Cutting planes from counting electrons and coupling spins: the valence electrons of SiF at 2.20 Å

SiF, with its nuclei 2.20 Å apart along z. We keep 11 electrons in 8 localized ROHF/cc-pVDZ orbitals of the doublet, and freeze the other 12. Filled in the mean field: 1 = σ(Si–F), 2 = s(F), 3 = px(F), 4 = py(F), 5 = s(Si). Half filled: 6 = px(Si). Empty: 7 = py(Si), 8 = σ*(Si–F).

H = Σ h_pq E_pq + ½ Σ (pq|rs)(E_pq E_rs − δ_qr E_ps), where E_pq = a_p†a_q + b_p†b_q, and a and b annihilate up and down electrons. Our bounds are for this finite model, defined by these rounded integrals, with h_pq = h_qp, (pq|rs) = (qp|rs) = (rs|pq) and all others zero. Repulsion integrals under 8 were replaced by their mean field. All energies are in millihartree.
h11 = −6322, h22 = −7150, h33 = −6410, h44 = −6379, h55 = −3079, h66 = −2800, h77 = −2871, h88 = −3672, h12 = −454, h15 = −132, h18 = 1145, h25 = −25, h28 = −19, h36 = 391, h47 = 507, h58 = −436
(11|11) = 812, (11|22) = 697, (11|33) = 721, (11|44) = 717, (11|55) = 255, (11|66) = 256, (11|77) = 266, (11|88) = 417, (22|22) = 967, (22|33) = 835, (22|44) = 829, (22|55) = 196, (22|66) = 207, (22|77) = 217, (22|88) = 348, (33|33) = 859, (33|44) = 770, (33|55) = 211, (33|66) = 223, (33|77) = 229, (33|88) = 362, (44|44) = 848, (44|55) = 212, (44|66) = 220, (44|77) = 234, (44|88) = 361, (55|55) = 429, (55|66) = 378, (55|77) = 376, (55|88) = 352, (66|66) = 371, (66|77) = 330, (66|88) = 319, (77|77) = 372, (77|88) = 323, (88|88) = 376
(12|12) = 74, (13|13) = 56, (14|14) = 56, (15|15) = 8, (18|18) = 105, (23|23) = 151, (24|24) = 149, (28|28) = 25, (34|34) = 42, (36|36) = 11, (38|38) = 11, (47|47) = 17, (48|48) = 11, (56|56) = 83, (57|57) = 81, (58|58) = 62, (67|67) = 21, (68|68) = 20, (78|78) = 21
(11|12) = 81, (11|15) = 17, (11|18) = −185, (11|28) = −25, (11|36) = −51, (11|47) = −64, (11|58) = 68, (22|12) = −50, (22|18) = −199, (22|25) = 9, (22|28) = 56, (22|36) = −76, (22|47) = −94, (22|58) = 50, (33|12) = 34, (33|15) = 8, (33|18) = −189, (33|28) = 8, (33|36) = −74, (33|47) = −81, (33|58) = 55, (44|12) = 34, (44|15) = 8, (44|18) = −187, (44|28) = 8, (44|36) = −64, (44|47) = −92, (44|58) = 55, (55|12) = 10, (55|18) = 49, (55|28) = −20, (55|36) = 15, (55|47) = 18, (55|58) = −17, (66|12) = 10, (66|18) = 36, (66|28) = −17, (66|36) = 14, (66|47) = 12, (77|12) = 10, (77|18) = 33, (77|28) = −17, (77|36) = 10, (77|47) = 16, (77|58) = 10, (88|12) = 25, (88|15) = 11, (88|18) = −12, (88|28) = −20, (88|58) = 25
(12|18) = −20, (12|28) = −40, (13|23) = 45, (13|38) = −19, (13|68) = 8, (14|24) = 45, (14|48) = −18, (14|57) = 8, (14|78) = 10, (15|58) = 21, (18|36) = 27, (18|47) = 34, (23|26) = −20, (23|38) = −10, (24|27) = −25, (24|48) = −9, (36|47) = 11, (45|57) = 8, (56|68) = 8, (57|78) = 12

How far can a lower bound on the energy E of the lowest doublet be raised by linear inequalities that can be derived by hand, with no new matrix conditions? The variational 2-RDM (two-electron reduced density matrix) lower bound, or bootstrap, is a semidefinite program. Its unknowns are the one- and two-body moments (expectation values), and it minimizes ⟨H⟩ under conditions that the true state meets. The moments that it finds, the minimizer, need not be those of any state. They can be taken real, and averaged over spin rotations and the changes of orbitals' signs that leave H unchanged. For an open shell, averaging over rotations makes the program smaller but the bound weaker. We start with the sum rules ⟨N⟩ = 11, ⟨E_pq N⟩ = 11⟨E_pq⟩ and ⟨S²⟩ = ¾, and with ⟨O†O⟩ ≥ 0 for every O that removes two electrons (the P condition), adds two (Q) or moves one (G). At each step we try several further conditions, and keep the cheapest that gains at least three quarters as much as the best.

For orbital 1, say, α1 = a1†a1, β1 = b1†b1, α1′ = 1 − α1, n1 = E11, m1 = 2 − n1, q1 = n1 − 1, S1 is its spin, and z1 and s1 project on zero and single occupation. A configuration lists the number of electrons in each orbital. The upper bound comes from a trial state, here the lowest doublet eigenvector, at −34426.913. Its main configurations, with their weights rounded down, are 22222010 93.2%, 22220210 1.7%, 02222012 1.1%, 22122110 0.98%, 12122111 0.66%, 12222011 0.50%. Numbers are computed in floating point unless they are called proved. Proved bounds are rounded outwards. Unproved energies and gains can be off by 1 in their last digit, as we round them so that they add up. Working uses the printed numbers, an expectation value given without working uses the unrounded moments, and a 0 may be a small number rounded.

Step 1. P, Q and G give −34436.467, which leaves a gap of 9.554. We show a few of the moments, rounded, in units of 10⁻⁴. We mostly pick ones that differ a lot from the trial state's, or that a test below depends on.
moment | meaning | trial state | minimizer
q7 | excess electrons in py(Si) | 44 | −3471
s7 | py(Si) singly occupied | 9956 | 6337
z5 | s(Si) empty | 225 | 384
S5·S6 | spin correlation of s(Si) and px(Si) | 0 | 101
S5·S7 | spin correlation of s(Si) and py(Si) | −2 | 66
E75² | a pair from s(Si) to py(Si) | 0 | −1242
E87² | a pair from py(Si) to σ*(Si–F) | 0 | 109
Against the trial state, the minimizer changes the terms of H that move no electrons by +16.34. Among the others, it saves most on moving a pair from s(Si) to py(Si) (−10.06), then an electron from s(Si) to σ*(Si–F) (−5.58), then a pair from s(Si) to σ*(Si–F) (−4.91).

To find the numbered tests, we scan thousands of simple inequalities at the minimizer, and pick a few that it breaks, favouring short ones with a large estimated gain. For contrast, we sometimes add one that it meets.

(1) An orbital that is empty or doubly occupied acts as a spin ½ (Anderson's pseudospin), which adding a pair flips. W = ¼[(n7 − 1)(n8 − 1) + (E78² + E87²)] is a product of the pseudospins of py(Si) and σ*(Si–F). It is ¼ or −¾ if neither is singly occupied, and otherwise 0. So W ≤ ¼(1 − s7).
⟨¼(1 − s7) − W⟩ = ⟨¼ + ¼ q7 − ¼ s7 − ¼ q7n8 − ½ E87²⟩ = 2500 + ¼(−3471) − ¼(6337) − ¼(201) − ½(109) ≈ −57, which is impossible. The trial state gives 11.9. Mixing in 57/68.9 ≈ 83% of the trial state would repair it, so alone it can close at most that much of the gap.

(2) W = S1·S5 − 2 S5·S6 vanishes unless s(Si) has an unpaired electron. If only orbital 1 has one too, W ≥ −¾, and if only 6 has, W ≥ −½. If both have, W is −¼ in the quartet and ¼ ± ½√7 in the doublets. So, rounding down, W ≥ −(9/8) s5.
⟨(9/8) s5 + S1·S5 − 2 S5·S6⟩ = (9/8)(36) + (−37) − 2(101) = −198.5, which is impossible. The trial state gives 30.

(3) While s(Si) holds one electron, the other orbitals have spin 0 or 1, to make ½ in all. Then S5·S = ½(S² + S5² − (S − S5)²) is ¾ or −¼. So S5·S ≤ ¾ s5.
⟨S5·S⟩ = ⟨¾ s5 + S1·S5 + S2·S5 + S3·S5 + S4·S5 + S5·S6 + S5·S7 + S5·S8⟩ = ¾(36) + (−37) + (−3) + (−12) + (−9) + 101 + 66 + 7 = 140
⟨¾ s5 − S5·S⟩ = ¾(36) − 140 = −113, which is impossible. The trial state gives 18.

A condition's cost is its number of Lagrange multipliers: one for an equation or inequality, and r(r + 1)/2 for each spin block with r rows, which makes 6304 for P, Q and G. Its gain is the rise in the bound when we add it and solve again.
condition | cost | gain
(1) alone | 1 | 0.033
(2) alone | 1 | 0.484
(3) alone | 1 | 0.331
(1), (2) and (3) | 3 | 0.593
(3) for every choice of orbitals | 8 | 0.351
(1) for every choice of orbitals | 56 | 0.044
(2) for every choice of orbitals | 336 | 0.650
We keep (1), (2) and (3), and the gap falls to 8.961.

Step 2.
moment | meaning | trial state | minimizer
s7 | py(Si) singly occupied | 9956 | 7042
z5 | s(Si) empty | 225 | 352
m5n8 | holes in s(Si) times electrons in σ*(Si–F) | 216 | 862
S1·S7 | spin correlation of σ(Si–F) and py(Si) | 1 | −166
E75² | a pair from s(Si) to py(Si) | 0 | −943

(4) The spin of σ(Si–F) can't pair fully with px(Si), py(Si) and σ*(Si–F) at once. They have spin j ≤ 3/2, and its product with a spin ½ is at least −(j + 1)/2. So S1·(S6 + S7 + S8) ≥ −(5/4) s1.
⟨(5/4) s1 + S1·S6 + S1·S7 + S1·S8⟩ = (5/4)(256) + (−138) + (−166) + (−117) = −101, which is impossible. The trial state gives 113. So alone it can close at most 101/214 ≈ 47% of the gap.

(5) The spin of py(Si) can couple to s(Si) only while that holds one electron, and S5·S7 is −¾ in a singlet and ¼ in a triplet. So S5·S7 ≤ ¼ s5.
⟨¼ s5 − S5·S7⟩ = ¼(33) − 46 ≈ −38, which is impossible. The trial state gives 11.7. So alone it can close at most 38/49.7 ≈ 76% of the gap.

(6) X = α1′ + α2′ + α5′ − α8 takes integer values, so X(X − 1) ≥ 0.
⟨½X(X − 1)⟩ = ⟨α8 + α1′α2′ + α1′α5′ − α1′α8 + α2′α5′ − α2′α8 − α5′α8⟩ = 362 + 0 + 96 − 268 + 8 − 24 − 216 = −42, which is impossible. The trial state gives 5.1.

condition | cost | gain
(4) alone | 1 | 0.038
(5) alone | 1 | 0.117
(6) alone | 1 | 0.157
(5) for every choice of orbitals | 56 | 0.121
We keep (6) alone, and the gap falls to 8.804.

Step 3.
moment | meaning | trial state | minimizer
q7 | excess electrons in py(Si) | 44 | −2795
s7 | py(Si) singly occupied | 9956 | 7081
z5 | s(Si) empty | 225 | 351
m5q7 | holes in s(Si) times excess electrons in py(Si) | 3 | 222
E75² | a pair from s(Si) to py(Si) | 0 | −940

(7) X = α7 + β7 − β5′ takes integer values, so X(X − 1) ≥ 0.
⟨½X(X − 1)⟩ = ⟨β5′ − β5′α7 − β5′β7 + α7β7⟩ = 366 − 253 − 225 + 62 = −50, which is impossible. The trial state gives 42. So alone it can close at most 50/92 ≈ 54% of the gap.

(8) W = 2 S1·S5 − 3 S5·S7 vanishes unless s(Si) has an unpaired electron. If only orbital 1 has one too, W ≥ −3/2, and if only 7 has, W ≥ −¾. If both have, W is −¼ in the quartet and ¼ ± ½√19 in the doublets. So, rounding down, W ≥ −2 s5.
⟨2 s5 + 2 S1·S5 − 3 S5·S7⟩ = 2(31) + 2(−20) − 3(42) = −104, which is impossible. The trial state gives 59. So alone it can close at most 104/163 ≈ 64% of the gap.

(9) Let F be the part of H on s(Si), px(Si) and py(Si), with the mean field of electrons outside (2 in orbital 1, 2 in orbital 2, 2 in orbital 3, 2 in orbital 4), which makes h55 = −1339, h66 = −999, h77 = −996, h56 = 0, h57 = 0 and h67 = 0.
Diagonalizing it for each number of electrons and spin that can occur there, and rounding down to eighths, shows that F is at least: (0, 0) 0, (1, ½) −1339, (2, 0) −2269.25, (2, 1) −2043, (3, ½) −2585.875, (3, 3/2) −2435, (4, 0) −2549.625, (4, 1) −2591, (5, ½) −2216, (6, 0) −1530.
With X = n5 + n6 + n7 − 3 and T = S5 + S6 + S7, it follows that F ≥ L = −2623.375 − 211 X + 143 X² + 50 T². This is a subsystem constraint.
As plain numbers, the minimizer has ⟨F⟩ = −2578.29, ⟨X⟩ = 0.0264, ⟨X²⟩ = 0.0437 and ⟨T²⟩ = 0.8514, so ⟨F − L⟩ = −2578.29 + 2623.375 + 211(0.0264) − 143(0.0437) − 50(0.8514) ≈ 1.84, so it holds. The trial state gives 4.85.

condition | cost | gain
(7) alone | 1 | 0.063
(8) alone | 1 | 0.078
(5) alone | 1 | 0.098
(7) for every choice of orbitals | 56 | 0.093
(5) for every choice of orbitals | 56 | 0.100
(8) for every choice of orbitals | 336 | 0.082
We keep (5) alone, and the gap falls to 8.706.

Step 4.
moment | meaning | trial state | minimizer
q7 | excess electrons in py(Si) | 44 | −2836
s7 | py(Si) singly occupied | 9956 | 7041
m5q7 | holes in s(Si) times excess electrons in py(Si) | 3 | 254
E85 | an electron from s(Si) to σ*(Si–F) | −98 | −85
E75² | a pair from s(Si) to py(Si) | 0 | −952
Against the trial state, the minimizer changes the terms of H that move no electrons by +15.84. Among the others, it saves most on moving a pair from s(Si) to py(Si) (−7.71), then an electron from s(Si) to σ*(Si–F) (−6.64), then a pair from s(Si) to σ*(Si–F) (−3.75).

(10) X = α7 + β7 − α4′ − α5′ takes integer values, so X(X − 1) ≥ 0.
⟨½X(X − 1)⟩ = ⟨α4′ + α5′ + α4′α5′ − α4′α7 − α4′β7 − α5′α7 − α5′β7 + α7β7⟩ = 68 + 358 + 41 − 68 − 30 − 240 − 245 + 61 = −55, which is impossible. The trial state gives 20.9. So alone it can close at most 55/75.9 ≈ 72% of the gap.

condition | cost | gain
(10) alone | 1 | 0.069
(7) for every choice of orbitals | 56 | 0.126
(10) for every choice of orbitals | 168 | 0.100
(8) for every choice of orbitals | 336 | 0.000
We keep (7) for every choice of orbitals, and the gap falls to 8.580.

In one more step we solve with 4 conditions, but the one that we would keep narrows the gap by under 1%. We stop without it.

Erdahl's T1 condition is ⟨O†O + OO†⟩ ≥ 0 for any sum O of products of three annihilators. The three-body terms cancel. T2 is like T1, but for products of a creator followed by two annihilators. T2′ extends T2 by letting each of its two squares add its own single annihilators, on any of the same orbitals, to O.
These four additions cost 61, and close 10% of the gap. Leaving out each addition in turn would lose 0.452, 0.186, 0.131 and 0.126. For comparison, P, Q and G would leave 5.979 with all of T1 at a cost of 15792, or 0.740 with all of T2′ at a cost of 164856. On top of all of T2′, our inequalities would add next to nothing.

For the member of the multiplet with Sz = S, which S₊ annihilates, instead of the average over rotations, P, Q and G alone would cost 18200 and leave an energy gap of 4.819.

For the conditions that we kept, the Lagrange multipliers write H as a constant plus terms with nonnegative expectation values (a sum-of-squares certificate, too long to print). Rounding them and the trial state, checking in exact arithmetic and rounding the result outwards proves −34435.494 ≤ E ≤ −34426.913.
Evaluating the certificate in the trial state shows where the remaining gap is, rounded so as to add up: 0.597 in P, 2.211 in Q, 5.349 in G, 0.131 in (1), (2) and (3), 0.041 in (6), 0.064 in (5) and 0.187 in (7) for every choice of orbitals.